Two unequal rooms joined by two doors

The hard box 0 < x < 16, 0 < y < 9 has a thin hard wall at x = 10, open for 0 < y < 1 and 5 < y < 7. Bound the lowest levels of the continuum −∇².

Bounds, including those on the lowest level's shift, are rounded outwards (lower ones down, upper ones up). Gaps, percentages and the shift come from the printed numbers.

Without the wall, the first levels are 337π²/20736 = 0.1604 and 145π²/5184 = 0.2761. With the doors shut, the first is 181π²/8100 = 0.220543. At energy E, the mode sin qy with q = mπ/9 has κ = √(q² − E), and with unit value at the wall and zero at both ends, its slope drops there by D = κ(coth 10κ + coth 6κ).

Weinstein's method lowers the levels by relaxing ψ = 0 on the wall to the single condition ∫gψ dy = 0. Take g = 3 on (1.25, 4.75), 12 on (4.75, 5), 9 on (7, 7.25) and 2 on (7.25, 9), so that G = ∫g sin qy dy = [3 cos(5q/4) + 9 cos(19q/4) − 12 cos(5q) + 9 cos(7q) − 7 cos(29q/4) − 2 cos(9q)]/q. At E = 0.216:

m | κ | D | G | G²/D ≤
1 | 0.306844i | −4.272 | 13.917 | −45.33
2 | 0.5209 | 1.044 | 2.163 | 4.49
3 | 0.9384 | 1.877 | 1.713 | 1.57
4 | 1.3166 | 2.633 | −4.549 | 7.86
5 | 1.6823 | 3.365 | 4.098 | 5.00
6 | 2.042 | 4.084 | −2.306 | 1.31
7 | 2.399 | 4.798 | −4.757 | 4.72
8 | 2.7536 | 5.507 | 2.031 | 0.75
9 | 3.107 | 6.214 | 0.466 | 0.04
10 | 3.4596 | 6.919 | −3.121 | 1.41

The later terms add at most 8.25, for a total of at most −9.93. A negative total means that the constraint removes the one level below E, so λ₁ ≥ 0.216. From above, let ψ solve −∇²ψ = Eψ in each room. Across the doors it is piecewise linear, with 0 at the ends and 1 at 0.5, 6 at 5.5, 6 at 6 and 5 at 6.5. Its transform is F = [4 sin(q/2) − 2 sin(q) − 12 sin(5q) + 12 sin(11q/2) + 2 sin(6q) + 8 sin(13q/2) − 10 sin(7q)]/q². At E = 0.219:

m | κ | D | F | F²D ≤
1 | 0.3116938i | −12.736 | 7.4003 | −697.4
2 | 0.5181 | 1.038 | −6.749 | 47.3
4 | 1.3155 | 2.631 | 6.460 | 109.8
5 | 1.6814 | 3.363 | −4.771 | 76.6
7 | 2.398 | 4.796 | 4.348 | 90.7
8 | 2.753 | 5.506 | −2.278 | 28.6
10 | 3.459 | 6.918 | 1.934 | 25.9
11 | 3.811 | 7.622 | −0.192 | 0.3
13 | 4.5137 | 9.027 | 0.071 | 0.1
14 | 4.86446 | 9.7289 | 0.9068 | 8.0

The modes that the table skips have F = 0. The later terms add at most 41.5, for a total of at most −268.6. This has the sign of ∫|∇ψ|² − Eψ², so λ₁ ≤ 0.219. With several functions of each kind the sums become matrices, whose negative eigenvalues count the levels. The first row below starts afresh, with a constant g on each piece of wall and a single hat function in each door, and later rows subdivide these, most finely near the wall's tips.

functions g, ψ | λ₁ | λ₂ | λ₃ | λ₄ | λ₁'s gap/shift | time
2, 2 | 0.2143 to 0.2185 | 0.363 to 0.386 | 0.491 to 0.509 | 0.5775 to 0.5842 | 144% | 0.2 s
10, 7 | 0.21741 to 0.21782 | 0.3804 to 0.3825 | 0.5042 to 0.5058 | 0.5831 to 0.5836 | 14% | 0.2 s
19, 14 | 0.21757 to 0.21768 | 0.3812 to 0.3818 | 0.5048 to 0.5053 | 0.5833 to 0.5835 | 3.8% | 0.3 s
36, 31 | 0.2176166 to 0.2176264 | 0.3814 to 0.3815 | 0.5050 to 0.5051 | 0.5833 to 0.5834 | 0.34% | 0.6 s

The shift of λ₁ from the shut room is 0.002916 to 0.002927, and the table divides by the first. That is 4.8% of what removing the wall would give, with 33% of it open.